Closed-walk bounds for the Γ-matrix Kitaev model on a 1/2-depleted body-centred cubic lattice, K = (2, 3, 3, 3)

Spins 3/2, each with five anticommuting Hermitian matrices Γ that square to 1, sit on an infinite body-centred cubic lattice with 1/2 of its sites removed. Its 3D cell has four sites (A1, A2, B1, B2), and B1(1,0,0) is B1 shifted by (1,0,0) cells. Each cell's nine bonds form four symmetry classes:
class 1, K₁ = 2: A1–A2 (making dimers)
class 2, K₂ = 3: B1–B1(1,0,0), B2–B2(1,0,0) (making chains)
class 3, K₃ = 3: A1–A1(1,0,0), A2–A2(1,0,0) (making chains)
class 4, K₄ = 3: A1–B1, A1–B2, A2–B1(0,0,1), A2–B2(0,−1,0) (making chains)
A site uses a different Γ for each of its bonds in H = Σ K ΓᵢΓⱼ. Bound the ground-state energy per site, e, without assuming a flux sector.

Bounds are rounded outwards (lower ones down, upper ones up), and any percentage after “over” down. Gaps come from the printed bounds.

Kitaev's mapping turns H into free Majorana fermions with conserved bond signs uᵢⱼ = −uⱼᵢ = ±1. For the best signs, e = −⟨|ε|⟩/2, averaged over the eigenvalues ε of Mᵢⱼ = iKuᵢⱼ. Row sums show |ε| ≤ 14. The moments μₙ = ⟨εⁿ⟩ count closed walks, and odd loops cancel against their reverses. Let w₁, w₂, w₃, w₄, w₅, w₆, w₇ be the mean product of iu around these loops, from −1 (π flux) to 1:
w₁: A1–B1–B1(1,0,0)–A1(1,0,0), four squares a cell
w₂: A1–A2–A2(1,0,0)–A1(1,0,0), one square a cell
w₃: A1–B1–B1(1,0,0)–B1(2,0,0)–A1(2,0,0)–A1(1,0,0), four hexagons a cell
w₄: A1–B1–A2(0,0,−1)–A2(1,0,−1)–B1(1,0,0)–A1(1,0,0), two hexagons a cell
w₅: A1–B1–B1(1,0,0)–A1(1,0,0)–B2(1,0,0)–B2, two hexagons a cell
w₆: A1–A2–A2(1,0,0)–A1(1,0,0)–B1(1,0,0)–B1, four hexagons a cell
w₇: A1–A2–A2(1,0,0)–A2(2,0,0)–A1(2,0,0)–A1(1,0,0), one hexagon a cell
With ΣK² = 40 at A1 and 36 at B1,
  μ₂ = 38
  μ₄ = 2564 + 648w₁ + 72w₂
  μ₆ = 206312 + 112752w₁ + 14472w₂ + 8748w₃ + 4374w₄ + 4374w₅ + 3888w₆ + 972w₇
  μ₈ = 18201044 + 15342048w₁ + 2180304w₂ + 2134512w₃ + 1090584w₄ + 1043928w₅ + 1021248w₆ + 259200w₇ + 1679616v
where −1 ≤ v ≤ 1 averages the 73 further loops a cell that 8 steps can trace.

Cauchy–Schwarz gives e ≥ −√μ₂/2 ≥ −3.0823. An even polynomial that touches t = |ε| from above at 5 and 8 uses more:
  334400 + 26601t² − 218t⁴ + t⁶ − 175760t = (t − 5)²(t − 8)²(209 + 26t + t²) ≥ 0.
Averaging gives 175760⟨|ε|⟩ ≤ 992598 − 28512w₁ − 1224w₂ + 8748w₃ + 4374w₄ + 4374w₅ + 3888w₆ + 972w₇, which is at most 1044690, at w₁ = −1, w₂ = −1, w₃ = 1, w₄ = 1, w₅ = 1, w₆ = 1 and w₇ = 1. So e ≥ −104469/35152 > −2.9720.

For a trial sector, take u = 1 along each bond as listed, but −1 on B1–B1(1,0,0), B2–B2(1,0,0), A2–A2(1,0,0), A2–B2(0,−1,0), A1(0,0,1)–A1(1,0,1) and A2(0,0,1)–B2(0,−1,1), repeated by (1,1,−1), (1,0,0) and (0,1,1). Then w₁ = −1, w₂ = −1, w₃ = 1, w₄ = 1, w₅ = 1, w₆ = 1 and w₇ = 1, and this sector has μ₄ = 1844 and μ₆ = 101444. Hölder's inequality gives e ≤ −√(μ₂³/μ₄)/2 ≤ −2.7275, and polynomials under |ε| of degree 8 and 32 give −2.8839 and −2.9409. An uncertified band sum is −2.9428.

Any even polynomial above |ε| on [0, 14] bounds e from below once every loop is given its worst flux. A linear program picks one of each degree, and Sturm's theorem checks it. The last two columns describe the uncertified optimum, and like the gap they use the loop relations.
degree | loop types | e ≥ | with loop relations | relative gap to −2.9409 | touches at t | w₁, w₂, w₃, w₄
2 | 0 | −3.0823 | −3.0823 | 4.8% | 6.2 | –
4 | 2 | −3.0413 | −3.0413 | 3.4% | 6.0, 14.0 | −1, −1
6 | 7 | −2.9694 | −2.9690 | 0.96% | 4.4, 7.7 | −1, −1, 1, 1
8 | 29 | −2.9694 | −2.9648 | 0.81% | 4.2, 7.6, 14.0 | −1, −1, 1, 1
10 | 155 | −2.9694 | −2.9527 | 0.40% | 3.5, 6.7, 8.9 | −0.99, −0.99, 1, 1
Loops of types 1 and 2 merge into one of type 6, whose sign is their product. That relation requires −w₁ + w₂ + w₆ ≤ 1. Without the relations, the optimum at degree 6 has w₁ = −1, w₂ = −0.70 and w₆ = 1, which makes the left side 1.3.

The best lower bound is the table's entry for degree 10 with loop relations, from a separate polynomial that isn't printed. So −2.9527 ≤ e ≤ −2.9409. At degree 10 with the loop relations, w₁ ≥ −0.89 would force e ≥ −2.9396, so over 94% of those squares have π flux; and w₂ ≥ −0.32 would force e ≥ −2.9407, so over 66% of those squares have π flux; and w₃ ≤ 0.85 would force e ≥ −2.9407, so over 92% of those hexagons have zero flux. Only w₁, w₂ and w₃ were tested in this way.